A one-dimensional cluster A₂BC with contact forces

The real line holds two bosons A of mass 1, one particle B of mass 1 and one particle C of mass 2. H = Σpᵢ²/2mᵢ + Σgᵢⱼδ(xᵢ − xⱼ) over six pairs (ħ = 1), where g(AA) = −1, g(AB) = −3, g(AC) = −2 and g(BC) = −4. Is A₂BC stable, and where is the bottom E of its spectrum?

Decimal bounds, including those on the margin of stability, are rounded outwards (lower ones down, upper ones up). Percentages come from the printed bounds.

A pair of reduced mass μ has the cusp exp(−κ|x|), with κ = −μg: κ(AA) = 1 × 1/2 = 1/2, κ(AB) = 3 × 1/2 = 3/2, κ(AC) = 2 × 2/3 = 4/3 and κ(BC) = 4 × 2/3 = 8/3. So A₂ is bound at −½ × 1/2 × 1 = −1/4, AB is bound at −½ × 3/2 × 3 = −9/4, AC is bound at −½ × 4/3 × 2 = −4/3 and BC is bound at −½ × 8/3 × 4 = −16/3.

Hall–Post: the internal kinetic energy is the sum of the pairs' relative ones with weights (mᵢ + mⱼ)/5, and each weight divides that pair's energy. That gives E ≥ −(1/4)/(2/5) − 2 × (9/4)/(2/5) − 2 × (4/3)/(3/5) − (16/3)/(3/5) = −605/24 ≥ −25.2084.

Barta: E is at least the least Hψ/ψ of any positive ψ. The product ψ of the six cusps cancels every δ, and decays in each gap at the rate a = Σκ of the pairs spanning it. With vᵢ = −∂ᵢ ln ψ/mᵢ, the six orderings up to reflection have
ordering | a | v | Hψ/ψ = −Σ½mv² | probability
AABC | 10/3, 17/3, 16/3 | −10/3, −7/3, 1/3, 8/3 | −50/9 − 49/18 − 1/18 − 64/9 = −139/9 | 0.1712
AACB | 10/3, 17/3, 17/3 | −10/3, −7/3, 0, 17/3 | −50/9 − 49/18 − 289/18 = −73/3 | 0.1611
ABAC | 10/3, 6, 16/3 | −10/3, −8/3, 2/3, 8/3 | −50/9 − 32/9 − 2/9 − 64/9 = −148/9 | 0.1617
ABCA | 10/3, 6, 10/3 | −10/3, −8/3, 4/3, 10/3 | −50/9 − 32/9 − 16/9 − 50/9 = −148/9 | 0.2587
ACAB | 10/3, 6, 17/3 | −10/3, −4/3, 1/3, 17/3 | −50/9 − 16/9 − 1/18 − 289/18 = −211/9 | 0.1522
BAAC | 17/3, 6, 16/3 | −17/3, −1/3, 2/3, 8/3 | −289/18 − 1/18 − 2/9 − 64/9 = −211/9 | 0.0951
The least value, in AACB, proves E ≥ −73/3 ≥ −24.3334. The probabilities go as 1/Πa, and averaging with their unrounded values gives E ≤ −172264/8937 ≤ −19.2753.

The v need not be a gradient. Squaring ∂ᵢ + mᵢvᵢ proves E ≥ −max Σ½mv² whenever the separation speeds of two neighbours, before and after their exchange, add up to at least −2g: 2 for AA, 6 for AB, 4 for AC and 8 for BC. The optimum rounds to this, with v reversed and negated in mirror images.
ordering | v | Σ½mv²
AABC | −3.59, −2.59, −0.05, 3.12 | 19.53375
AACB | −3.13, −2.13, 0.14, 4.97 | 19.53695
ABAC | −3.98, −2.57, 0.89, 2.82 | 19.5711
ABCA | −3.97, −2.52, 1.48, 3.55 | 19.5473
ACAB | −3.19, −1.21, 0.52, 5.07 | 19.5398
BAAC | −5.08, −0.49, 0.51, 2.53 | 19.5542
In ABCA, for instance, AB has 1.45 + 4.55 = 6 with BACA, BC has 4 + 4 = 8 with ACBA and CA has 2.07 + 1.93 = 4 with ABAC. Hence E ≥ −19.5711.

For an upper bound, let the rate in a gap depend freely on the two groups that it separates: a = 3.5 for A–ABC, 5.3 for B–A₂C, 5.6 for C–A₂B, 5.7 for A₂–BC and 6.1 for AB–AC.
ordering | probability | v | Σ½mv² | contacts Σga
AABC | 0.1642 | −3.5, −2.2, 0.1, 2.8 | 16.39 | −3.5 − 17.1 − 22.4 = −43
AACB | 0.1735 | −3.5, −2.2, 0.2, 5.3 | 22.63 | −3.5 − 11.4 − 21.2 = −36.1
ABAC | 0.1534 | −3.5, −2.6, 0.5, 2.8 | 17.47 | −10.5 − 18.3 − 11.2 = −40
ABCA | 0.2455 | −3.5, −2.6, 1.3, 3.5 | 17.32 | −10.5 − 24.4 − 7 = −41.9
ACAB | 0.1621 | −3.5, −1.3, 0.8, 5.3 | 22.18 | −7 − 12.2 − 15.9 = −35.1
BAAC | 0.1013 | −5.3, −0.8, 0.5, 2.8 | 22.33 | −15.9 − 6.1 − 11.2 = −33.2
The unrounded entries give E ≤ −19.3921, and sums of 3, 8 and 24 such functions, with identical particles told apart and then symmetrized, give −19.4119, −19.4349 and −19.4459 (1.1 s).

Against E ≤ −19.4459, relative gaps are 30% for Hall–Post, 25% for Barta and 0.52% for the unrounded v, whose bound is −19.5462 (10 ms). Uncertified, the optimum's multipliers (and the trial state) give probability 0.227 (0.239) to ABCA, 0.189 (0.179) to AACB and 0.178 (0.169) to ACAB, the trial state's three likeliest orderings, while ⟨δ⟩ is 1.76 (1.79) for AA, 2.40 (2.36) for AB, 2.37 (2.41) for AC and 3.36 (3.33) for BC.

The same bound on the fragments gives thresholds of at least −11.4462 for A + ABC, at least −5.8196 for C + A₂B, −67/12 for A₂ + BC, at least −3.6219 for B + A₂C and −43/12 for AB + AC. So A₂BC is stable, by at least 7.9997, or about 41% of |E|.